Testing the harmonic approximation for a particle on the 4-sphere

(a) A particle on the unit 4-sphere has H = −∇² + V with V = −cos θ − cos²θ (ħ²/2m = 1), where θ is the angle from a pole. E₀ is its lowest energy. Let C be the estimate of E₀ from the harmonic approximation at the minimum of V. Prove or refute the claim E₀ ≥ C.
(b) As in (a), with V = −2 cos θ − cos²θ.
(c) As in (a), with V = −4 cos θ − cos²θ.

Bounds are rounded outwards (lower ones down, upper ones up), and in the proof C is rounded towards E₀. Gaps and percentages come from the rounded numbers as printed.

(a) The ground state has no node, so work among functions of θ alone. Here ∇²ψ = ψ″ + 3ψ′ cot θ, with weight sin³θ. With c = cos θ ∈ [−1, 1], V = −c² − c.

V is least at θ = 0, where V ≈ −2 + (3/2)θ², a 4-dimensional oscillator. So C = −2 + 4√(3/2) = 2√6 − 2 > 2.8989.

Take ψ = 1 + c/4, so that ψ′ = −(1/4) sin θ. Averaging over the normalized measure, ⟨cⁿ⁺²⟩/⟨cⁿ⟩ = (n + 1)/(n + 5) and odd moments vanish, so ⟨c²⟩ = 1/5 and ⟨c⁴⟩ = 3/35. Then
  norm = ⟨c²/16 + c/2 + 1⟩ = 1/80 + 1 = 81/80
  kinetic = ⟨−c²/16 + 1/16⟩ = −1/80 + 1/16 = 1/20
  potential = ⟨−c⁴/16 − 9c³/16 − 3c²/2 − c⟩ = −3/560 − 3/10 = −171/560
and E₀ ≤ (1/20 − 171/560)/(81/80) = −143/567 < −0.2522. That is less than C, so the claim is false.

A valid lower bound. For real W(θ), integrating ‖ψ′ + Wψ‖² by parts gives H = A†A + U, with A = d/dθ + W and U = V + div W − W², where div W = W′ + 3W cot θ. As A†A ≥ 0, E₀ ≥ inf U, and a number lies under U if the difference can be written with no negative term. With W = (bc + a) sin θ, U = b²c⁴ + 2abc³ + (a² − b² + 5b − 1)c² + (−2ab + 4a − 1)c − a² − b, and inf U is largest near a = 0.265 and b = 0.196. For W = (c/5 + 4/15) sin θ,
  div W = c² + 16c/15 − 1/5 and W² = −c⁴/25 − 8c³/75 − 7c²/225 + 8c/75 + 16/225
  U = c⁴/25 + 8c³/75 + 7c²/225 − c/25 − 61/225
  U + 139/500 = (c − 1/4)²[(c + 1)(c/25 + 13/150) + 373/97200] + (7/4860)(c − 37/40)² ≥ 0
so E₀ ≥ −139/500 = −0.278.

So −0.2780 ≤ E₀ ≤ −0.2522, a gap of 1.5% of the zero-point energy (1.74). Numerically (uncertified) E₀ ≈ −0.25977. On the same scale the lower bound misses it by 1.0%, and the upper by 0.44%. C ≈ 2.89898 lies above the numerical E₀ by 182% of that scale.

(b) With c = cos θ ∈ [−1, 1], V = −c² − 2c.

V is least at θ = 0, where V ≈ −3 + 2θ², a 4-dimensional oscillator. So C = −3 + 4√2 > 2.65.

Take ψ = 1 + c/2, so that ψ′ = −(1/2) sin θ. Averaging over the normalized measure, ⟨cⁿ⁺²⟩/⟨cⁿ⟩ = (n + 1)/(n + 5) and odd moments vanish, so ⟨c²⟩ = 1/5 and ⟨c⁴⟩ = 3/35. Then
  norm = ⟨c²/4 + c + 1⟩ = 1/20 + 1 = 21/20
  kinetic = ⟨−c²/4 + 1/4⟩ = −1/20 + 1/4 = 1/5
  potential = ⟨−c⁴/4 − 3c³/2 − 3c² − 2c⟩ = −3/140 − 3/5 = −87/140
and E₀ ≤ (1/5 − 87/140)/(21/20) = −59/147 < −0.40. That is less than C, so the claim is false.

A valid lower bound. With W = a sin θ, U = (a² − 1)c² + (4a − 2)c − a², and inf U is largest near a = 0.500. For W = (1/2) sin θ,
  div W = 2c and W² = 1/4 − c²/4
  U = −3c²/4 − 1/4
  U + 1 = 3/4 − 3c²/4 = (3/4)(1 − c²) ≥ 0
so E₀ ≥ −1.

So −1.00 ≤ E₀ ≤ −0.40, a gap of 23% of the zero-point energy (2.58). Numerically (uncertified) E₀ ≈ −0.420. On the same scale the lower bound misses it by 22%, and the upper by 0.78%. C ≈ 2.657 lies above the numerical E₀ by 119% of that scale.

(c) With c = cos θ ∈ [−1, 1], V = −c² − 4c.

V is least at θ = 0, where V ≈ −5 + 3θ², a 4-dimensional oscillator. So C = −5 + 4√3 > 1.928.

Take ψ = 1 + c, so that ψ′ = −sin θ. Averaging over the normalized measure, ⟨cⁿ⁺²⟩/⟨cⁿ⟩ = (n + 1)/(n + 5) and odd moments vanish, so ⟨c²⟩ = 1/5 and ⟨c⁴⟩ = 3/35. Then
  norm = ⟨c² + 2c + 1⟩ = 1/5 + 1 = 6/5
  kinetic = ⟨−c² + 1⟩ = −1/5 + 1 = 4/5
  potential = ⟨−c⁴ − 6c³ − 9c² − 4c⟩ = −3/35 − 9/5 = −66/35
and E₀ ≤ (4/5 − 66/35)/(6/5) = −19/21 < −0.904. That is less than C, so the claim is false.

A valid lower bound. With W = a sin θ, U = (a² − 1)c² + (4a − 4)c − a², and inf U is largest near a = 1.00. For W = sin θ,
  div W = 4c and W² = 1 − c²
  U = −1
so E₀ ≥ −1.

So −1.000 ≤ E₀ ≤ −0.904, a gap of 2.4% of the zero-point energy (4.00). Numerically (uncertified) E₀ ≈ −1.0000. On the same scale the lower bound misses it by under 0.01%, and the upper by 2.4%. C ≈ 1.9282 lies above the numerical E₀ by 73% of that scale.